Limits on short-range order in an alloy on the triangular lattice

The infinite triangular lattice consists of the integer points (x, y), with metric R² = x² + xy + y². A fraction θ of the sites hold solute atoms (n = 1), and the rest host atoms (n = 0). Each symmetry class of pairs has a mean P = ⟨nᵢnⱼ⟩ and a Warren–Cowley parameter α = (P − θ²)/(θ − θ²).

class | R² | example | pairs per site
1 | 1 | (0,0) to (1,0) | 3
2 | 3 | (0,0) to (1,1) | 3
3 | 4 | (0,0) to (2,0) | 3
4 | 7 | (0,0) to (2,1) | 6

Bound α₄ from both sides, over all arrangements with (θ, α₁, α₂, α₃) = (1/2, −0.25, 0.75, −0.25), (1/2, −0.2, 0.2, −0.25), (1/6, −0.05, 0.15, 0.3) or (1/4, −0.3, −0.25, 0.7).

An inequality that holds in every state of a small cluster can be averaged over all the cluster's symmetry images. That makes it a linear constraint on the moments (θ, P₁, P₂, P₃, P₄) in any configuration, periodic or not. Below, a, b, c, … are the values on a cluster's sites, in order, and brackets give the classes of their pairs. Coexisting domains of periodic structures attain any weighted mean of their moments.

For (1/2, −0.25, 0.75, −0.25), P = (1 + α)/4.
On the equilateral triangle a (0,0), b (1,0), c (0,1) [all pairs in class 1], the integer N = a+b+c has ⟨N⟩ = 3θ and ⟨N²⟩ = 3θ + 6P₁, so (N−1)(N−2) ≥ 0 gives L₁ = 1 − 3θ + 3P₁ ≥ 0.
P₁ = (3θ + L₁ − 1)/3 ≥ 1/6, so α₁ ≥ −1/3. Let I be solute atoms only where x − y ≡ 0 mod 3 (3-site √3×√3 cell), with moments (1/3, 0, 1/3, 0, 0). Let II be host atoms only where x − y ≡ 0 mod 3 (3-site √3×√3 cell), with moments (2/3, 1/3, 2/3, 1/3, 1/3). The mixture (1/2) I + (1/2) II attains it.
On (0,0), (1,0) [in class 1], L₂ = ⟨b(1−a)⟩ = θ − P₁ ≥ 0.
P₁ = θ − L₂ ≤ 1/2, so α₁ ≤ 1. Let III be the pure host, with moments (0, 0, 0, 0, 0). Let IV be the pure solute, with moments (1, 1, 1, 1, 1). The mixture (1/2) III + (1/2) IV attains it.

Now fix α₁ = −0.25, so that P₁ = 3/16.
On the equilateral triangle a (2,0), b (0,1), c (1,2) [all pairs in class 2], (a+b+c−1)(a+b+c−2) ≥ 0 gives L₃ = 1 − 3θ + 3P₂ ≥ 0.
P₂ = (3θ + L₃ − 1)/3 ≥ 1/6, so α₂ ≥ −1/3. Let V be solute atoms only where y ≡ 0 mod 2 (2-site cell), with moments (1/2, 1/6, 1/6, 1/2, 1/6). Let VI be solute atoms only where y ≡ 0, 1 mod 4 (4-site cell), with moments (1/2, 1/3, 1/6, 1/6, 1/6). The mixture (7/8) V + (1/8) VI attains it.
On (0,0), (1,1) [in class 2], L₄ = ⟨b(1−a)⟩ = θ − P₂ ≥ 0.
P₂ = θ − L₄ ≤ 1/2, so α₂ ≤ 1. The mixture (1/16) III + (3/8) I + (9/16) II attains it.

Now fix α₂ = 0.75, so that P₁ = 3/16 and P₂ = 7/16.
On (0,0), (2,0), (0,2) [all pairs in class 3], (a+b+c−1)(a+b+c−2) ≥ 0 gives L₅ = 1 − 3θ + 3P₃ ≥ 0.
P₃ = (3θ + L₅ − 1)/3 ≥ 1/6, so α₃ ≥ −1/3. Let VII be solute atoms only at (0,0), (2,1), (1,2), (1,3), with periods (2,2), (−2,4) (12-site 2√3×2√3 cell), with moments (1/3, 5/36, 1/18, 0, 5/36). Let VIII be solute atoms only where 2x − y ≡ 0, 1, 2, 3 mod 8 (8-site cell), with moments (1/2, 1/4, 1/6, 1/6, 1/3). The mixture (29/80) I + (3/40) VII + (1/8) VIII + (7/16) II attains it.
On (0,0), (2,0), (0,1) [ac in class 1; bc in 2; ab in 3], (a−b+c)(a−b+c−1) ≥ 0 gives L₆ = θ + P₁ − P₂ − P₃ ≥ 0.
P₃ = θ + P₁ − P₂ − L₆ ≤ 1/4, so α₃ ≤ 0. The mixture (15/32) I + (3/16) V + (9/32) II + (1/16) IV attains it.

Now fix α₃ = −0.25, so that P₁ = 3/16, P₂ = 7/16 and P₃ = 3/16.
On (3,0), (0,1), (1,3) [all pairs in class 4], (a+b+c−1)(a+b+c−2) ≥ 0 gives L₇ = 1 − 3θ + 3P₄ ≥ 0.
P₄ = (3θ + L₇ − 1)/3 ≥ 1/6, so α₄ ≥ −1/3. The mixture (13/32) I + (1/16) V + (1/8) VI + (13/32) II attains it.
On (0,0), (2,0), (1,2) [bc in 2; ab in 3; ac in 4], (a+b−c)(a+b−c−1) ≥ 0 gives L₈ = θ − P₂ + P₃ − P₄ ≥ 0.
P₄ = θ − P₂ + P₃ − L₈ ≤ 1/4, so α₄ ≤ 0. Let IX be solute atoms only where x − y ≡ 0, 1 mod 4 (4-site cell), with moments (1/2, 1/6, 1/3, 1/6, 1/3). The mixture (3/8) I + (3/8) IX + (3/16) II + (1/16) IV attains it. These bounds on α₄ span 17% of a lone pair's range, −1 to 1.

For (1/2, −0.2, 0.2, −0.25), P = (1 + α)/4, so P₁ = 1/5, P₂ = 3/10 and P₃ = 3/16.
On a (2,−1), b (0,0), c (1,0), d (2,0), e (0,1), f (1,1), g (2,1), k (0,2), l (1,2) [ac, ad, bc, be, cd, ce, cf, df, dg, ef, ek, fg, fk, fl, gl, kl in 1; ab, af, bf, cg, ck, de, dl, el, gk in 2; ae, ag, bd, bk, cl, dk, eg in 3; ak, al, bg, bl in 4], N = a+b+c+d+e+f+g+k+l has ⟨N⟩ = 9θ and ⟨N²⟩ = 9θ + 32P₁ + 18P₂ + 14P₃ + 8P₄, so (N−4)(N−5) ≥ 0 gives L₉ = 10 − 36θ + 16P₁ + 9P₂ + 7P₃ + 4P₄ ≥ 0.
P₄ = (36θ + L₉ − 10 − 16P₁ − 9P₂ − 7P₃)/4 ≥ 63/320, so α₄ ≥ −17/80. Let X be solute atoms only at (0,0), (2,0), (1,1), (0,2), with periods (3,0), (0,3) (9-site 3×3 cell), with moments (4/9, 5/27, 1/9, 5/27, 5/27). Let XI be solute atoms only where x − y ≡ 0, 1, 3 mod 6 (6-site cell), with moments (1/2, 1/6, 7/18, 1/6, 1/6). Let XII be solute atoms only where 10x − y ≡ 0, 1, 3, 4, 6, 7, 10, 13, 16, 17, 19, 20, 23, 24, 27 mod 30 (30-site cell), with moments (1/2, 23/90, 17/90, 17/90, 2/9). Let XIII be host atoms only at (0,0), (1,0), (2,0), (0,2), with periods (3,0), (0,3) (9-site 3×3 cell), with moments (5/9, 8/27, 2/9, 8/27, 8/27). The mixture (15/128) X + (187/320) XI + (1/40) VIII + (5/32) XII + (15/128) XIII attains it.
On (0,0), (2,1), (1,2) [bc in 1; ab, ac in 4], (b+c−a)(b+c−a−1) ≥ 0 gives L₁₀ = θ + P₁ − 2P₄ ≥ 0.
P₄ = (θ + P₁ − L₁₀)/2 ≤ 7/20, so α₄ ≤ 2/5. Let XIV be solute atoms only where 2x − y ≡ 0, 2 mod 7 (7-site √7×√7 cell), with moments (2/7, 1/21, 1/21, 1/21, 1/6). Let XV be solute atoms only where x − y ≡ 0, 1 mod 5 (5-site cell), with moments (2/5, 2/15, 2/15, 1/15, 4/15). Let XVI be host atoms only where 2x − y ≡ 0, 1, 4 mod 7 (7-site √7×√7 cell), with moments (4/7, 2/7, 2/7, 2/7, 3/7). The mixture (7/200) XIV + (3/16) XV + (3/5) IX + (7/48) XVI + (19/600) IV attains it. These bounds on α₄ span 31% of a lone pair's range, −1 to 1.

For (1/6, −0.05, 0.15, 0.3), P = (1 + 5α)/36, so P₁ = 1/48, P₂ = 7/144 and P₃ = 5/72.
Trivially P₄ ≥ 0, so α₄ ≥ −1/5. Let XVII be solute atoms only where x − y ≡ 0 mod 6 (6-site cell), with moments (1/6, 0, 1/18, 0, 0). Let XVIII be solute atoms only at (0,0), with periods (2,0), (0,2) (4-site 2×2 cell), with moments (1/4, 0, 0, 1/4, 0). Let XIX be solute atoms only at (0,−1), (1,−1), (−1,0), (0,0), (1,0), (−1,1), (0,1), with periods (5,0), (0,5) (25-site 5×5 cell), with moments (7/25, 4/25, 2/25, 1/25, 0). The mixture (167/576) III + (1/4) XVII + (37/144) XVIII + (25/192) XIX + (7/96) I attains it.
On a cluster of 18 sites, optimized weights (not listed), checked on all 2¹⁸ states, give L₁₁ = 64θ + 139P₁ − 64P₃ − 128P₄ ≥ 0.
P₄ = (64θ + 139P₁ − 64P₃ − L₁₁)/128 ≤ 1313/18432, so α₄ ≤ 801/2560. Let XX be solute atoms only where 2x − y ≡ 0 mod 7 (7-site √7×√7 cell), with moments (1/7, 0, 0, 0, 1/14). Let XXI be solute atoms only where x − y ≡ 0 mod 4 (4-site cell), with moments (1/4, 0, 1/12, 1/12, 1/12). The mixture (1/3) III + (7/24) XX + (1/6) XVIII + (1/12) XXI + (1/8) IX only reaches 3/10. These bounds on α₄ span 43% of a lone pair's range, −1/5 to 1.

For (1/4, −0.3, −0.25, 0.7), P = (1 + 3α)/16, so P₁ = 1/160, P₂ = 1/64 and P₃ = 31/160.
On a cluster of 19 sites, optimized weights (not listed), checked on all 2¹⁹ states, give L₁₂ = 3 − 19θ + 26P₁ + 12P₂ + 7P₃ + 2P₄ ≥ 0.
P₄ = (19θ + L₁₂ − 3 − 26P₁ − 12P₂ − 7P₃)/2 ≥ 7/320, so α₄ ≥ −13/60. Let XXII be solute atoms only at (0,0), (0,2), with periods (3,0), (0,3) (9-site 3×3 cell), with moments (2/9, 1/27, 0, 1/27, 1/27). Let XXIII be solute atoms only where 4x − y ≡ 0, 2, 8, 10, 17, 20, 23 mod 30 (30-site cell), with moments (7/30, 0, 1/15, 7/90, 2/45). Let XXIV be solute atoms only at (−1,0), (0,0), (2,0), (0,2), (2,2), (−1,3), (2,3), with periods (5,0), (0,5) (25-site 5×5 cell), with moments (7/25, 1/25, 0, 4/25, 2/25). The mixture (9/640) XXII + (15/64) XXIII + (73/120) XVIII + (55/384) XXIV only reaches −77/360.
On a (0,−1), b (1,−1), c (2,−1), d (−1,0), e (0,0), f (1,0), g (2,0), k (−1,1), l (0,1), m (1,1), o (−1,2), p (0,2), add these lines, whose means follow the arrows:
  a + c + d + g + o + p − 3(e + f + l) → −3θ
  3(ab + ad + ae + bc + be + bf + cf + cg + de + dk + ef + ek + el + fg + fl + fm + gm + kl + ko + lm + lo + lp + mp + op) → 72P₁
  3(ak + bd + bg + cm + kp + mo) → 18P₂
  −(bk + bm + km) − 2(ac + do + gp) → −9P₃
  −2(ag + ao + cd + cp + dp + go) − 4(am + bo + bp + ck + dm + gk) → −36P₄
Over 2¹² states the least sum is −3, so L₁₃ = 1 − θ + 24P₁ + 6P₂ − 3P₃ − 12P₄ ≥ 0.
P₄ = (1 − θ + 24P₁ + 6P₂ − 3P₃ − L₁₃)/12 ≤ 11/320, so α₄ ≤ −3/20. The mixture (7/160) XX + (57/80) XVIII + (9/80) XXI + (21/160) XIV attains it. These bounds on α₄ span 5.0% of a lone pair's range, −1/3 to 1. They rule out α₄ = 0.

The searches whose results were kept took 3 s.